The magnetization curve of the spin-(1, ½, ½) Heisenberg AB₂ chain

Each cell n ∈ ℤ has spins aₙ, bₙ and cₙ of lengths 1, ½ and ½ (ħ = 1), and

H = H₀ − h Sᶻ_total, with H₀ = Σₙ [aₙ·bₙ + aₙ·cₙ + bₙ·aₙ₊₁ + cₙ·aₙ₊₁].

Bound M, the ground state's Sᶻ per cell, for h ≥ 0.

Bounds on energies, M and h are rounded outwards (lower ones down, upper ones up). Widths come from the printed bounds.

Let e(h) be the ground-state energy per cell. At h = 0.8, the translates of

K = 0.5 a₁·b₁ + 0.5 a₂·b₂ + 0.5 a₁·c₁ + 0.5 a₂·c₂ + b₁·a₂ + c₁·a₂ − 0.2 aᶻ₁ − 0.6 aᶻ₂ − 0.6 bᶻ₁ − 0.2 bᶻ₂ − 0.6 cᶻ₁ − 0.2 cᶻ₂

add up to H. The lowest sectors of K begin at −2.662 for total Sᶻ = −1 (30 states), −3.037 for 0 (36), −3.036 for 1 (30) and −2.737 for 2 (17). So e(0.8) ≥ −3.037.

Below, L ≤ e comes in the same way from clusters of up to eight spins, with the best added operator that cancels between translates. These are separate certificates, which are not printed, and L(0.8) = −2.915 improves on the bound from K. A matrix-product state with ⟨H₀⟩ ≤ ε and magnetization m (both rounded safely) gives e ≤ U = ε − hm, rounded up. Reversing all spins shows that M ≥ 0 for h > 0. A ground state at h is a trial state at h′, so (h′ − h)M ≤ U(h) − L(h′), and the best h′ on each side gives the last column. A cluster certificate proves M = 2 for h > 4.001.

h | ε | m | U | L | proved M
0 | −2.8029 | 0 | −2.8029 | −2.873 | within ±0.15
0.4 | −2.8029 | 0 | −2.8029 | −2.875 | 0 to 0.29
0.8 | −2.6761 | 0.2221 | −2.8537 | −2.915 | 0 to 0.47
1.2 | −2.5037 | 0.3945 | −2.9771 | −3.041 | 0.15 to 0.65
1.6 | −2.2538 | 0.5728 | −3.1702 | −3.235 | 0.32 to 0.82
2 | −1.9129 | 0.7619 | −3.4367 | −3.495 | 0.50 to 1.01
2.4 | −1.4692 | 0.9634 | −3.7813 | −3.839 | 0.71 to 1.19
2.8 | −0.9273 | 1.1718 | −4.2083 | −4.257 | 0.92 to 1.40
3.2 | −0.317 | 1.3754 | −4.7182 | −4.765 | 1.15 to 1.58
3.6 | 0.3913 | 1.5835 | −5.3093 | −5.347 | 1.36 to 1.73
4 | 2.00001 | 2 | −5.99999 | −6.00001 | 1.63 to 2
4.4 | 2 | 2 | −6.8 | −6.8 | 2

The trial states stay at m ≈ 0 from h = 0 to 0.4, but with U − L up to 0.0721 there, M is held only loosely. The trial state at h = 0 has, averaged over n, ⟨aₙ·bₙ⟩ = −0.701, ⟨aₙ·cₙ⟩ = −0.701, ⟨bₙ·aₙ₊₁⟩ = −0.701 and ⟨cₙ·aₙ₊₁⟩ = −0.701.

At h = 0.4, the rows 0 and 0.8 give (−2.873 + 2.8029)/0.4 ≤ M ≤ (−2.8029 + 2.915)/0.4. That interval depends on the cluster (a run of sites in the order a₁, b₁, c₁, a₂, …) as follows. The row a₁…c₂ beats the −3.037 of K on the same cluster, because K has only simple weights and no other added operator.

best of up to three clusters of each length, by the sum of both L | L(0) | L(0.8) | M(0.4) | width, as a part of saturation | time
a₁…a₂ | −3.00001 | −3.241 | 0 to 1.10 | 55% | 0.1 s
a₁…b₂ | −3.00001 | −3.162 | 0 to 0.90 | 45% | 0.2 s
a₁…c₂ | −3.00001 | −3.016 | 0 to 0.54 | 27% | 0.2 s
a₁…a₃ | −2.873 | −2.938 | 0 to 0.34 | 17% | 0.7 s
first table (up to 8 spins) | −2.873 | −2.915 | 0 to 0.29 | 15% | 3 s

The rounded table can't prove an exactly flat plateau, but it limits how wide one can be. A state of magnetization M has ⟨H₀⟩ ≥ L + hM for every row of the first table. To be a ground state it must lie at or below every trial energy, which is possible only between the fields listed here for chosen values of M.

M | ⟨H₀⟩ ≥ | lowest h | highest h
0 | −2.873 | 0 | (−2.6761 + 2.873)/0.2221 ≤ 0.89
1 | −1.439 | (−1.439 + 1.9129)/(1 − 0.7619) ≥ 1.99 | (−0.9273 + 1.439)/(1.1718 − 1) ≤ 2.98